An image state above a dielectric film

A film of thickness d = 50 and permittivity 3 lies on a metal, so v = 0.125/z + 0.1875Σ (−0.5)ⁿ⁻¹/(z + 50n) over n ≥ 1. In atomic units H = −½ d²/dz² + V on the continuum z > 0, with a hard wall at 0 and V = −v. Enclose E, the third level.

Bounds are rounded outwards (lower ones down, upper ones up), and coefficients so as to raise the parabola. Gaps and percentages come from the printed numbers.

Near 0, v ≈ 0.125/z + 0.003041, and far out v ≈ 0.25/z − (25/6)/z². Since V ≥ −0.25/z, the Coulomb level with two nodes, n = 3, gives E ≥ −0.25²/(2·3²) = −1/288. V is concave in z², so it lies below the parabola −0.002189 + 0.00000003042z² that touches at z = 150. Its frequency is ω = √0.00000006084, so E ≤ −0.002189 + 5.5ω ≤ −0.000832.

Some values, each from the unrounded v:
z | z·v | V | parabola
3 | 0.134 | −0.0445 | −0.00219
9 | 0.148 | −0.0164 | −0.00219
20 | 0.167 | −0.00835 | −0.00218
40 | 0.189 | −0.00472 | −0.00214
60 | 0.202 | −0.00336 | −0.00208
90 | 0.214 | −0.00237 | −0.00194
100 | 0.216 | −0.00216 | −0.00188
200 | 0.231 | −0.00116 | −9.72e-4
400 | 0.240 | −6.00e-4 | 0.00268

Temple's E ≥ ⟨H⟩ − variance/(ρ − ⟨H⟩) needs a floor ρ under all but three levels. Counting nodes in a staircase below V gives ρ = −0.001234.

Lehmann's and Ritz's bounds from z (1 + (α − 0.125)z)exp(−αz), with a geometric sequence of α chosen afresh in each row. The moments (uncertified) are Ritz's, and the variance is that of the mixture with the highest Temple bound. Gaps are relative to the binding at the best upper bound.
functions | first α | ratio | ⟨z⟩ | ⟨v⟩ | variance | lower | upper | gap/binding | seconds, given the α
3 | 0.046 | 1.3 | 91.3 | 0.00312 | 5.3e-9 | −0.0019050 | −0.0018968 | 0.0043 | 0.02
4 | 0.05 | 1.3 | 85.9 | 0.00336 | 3.6e-10 | −0.00190441 | −0.00190390 | 2.7e-4 | 0.01
5 | 0.05 | 1.3 | 86.0 | 0.00336 | 1.3e-10 | −0.00190411 | −0.00190391 | 1.1e-4 | 0.02
7 | 0.03 | 1.2 | 85.6 | 0.00337 | 4.4e-13 | −0.00190403581 | −0.00190403529 | 2.7e-7 | 0.02

So −0.00190403581 ≤ E ≤ −0.00190403529. Half of the variance comes from z < 110 with three functions, and from z < 130 with 7. Relative to the binding energy, the earlier lower bound falls short of the best upper one by 82% (Coulomb). The state is bound by about 51.8 meV, 4.5 nm above the wall on average.

Varying d:
d | parabola | lower | upper
17.5 | −0.000945 | −0.0023601 | −0.0023600
35 | −0.000878 | −0.0020609 | −0.0020608
50 | −0.000832 | −0.0019041 | −0.0019040
70 | −0.000782 | −0.0017586 | −0.0017585
140 | −0.000664 | −0.0014809 | −0.0014808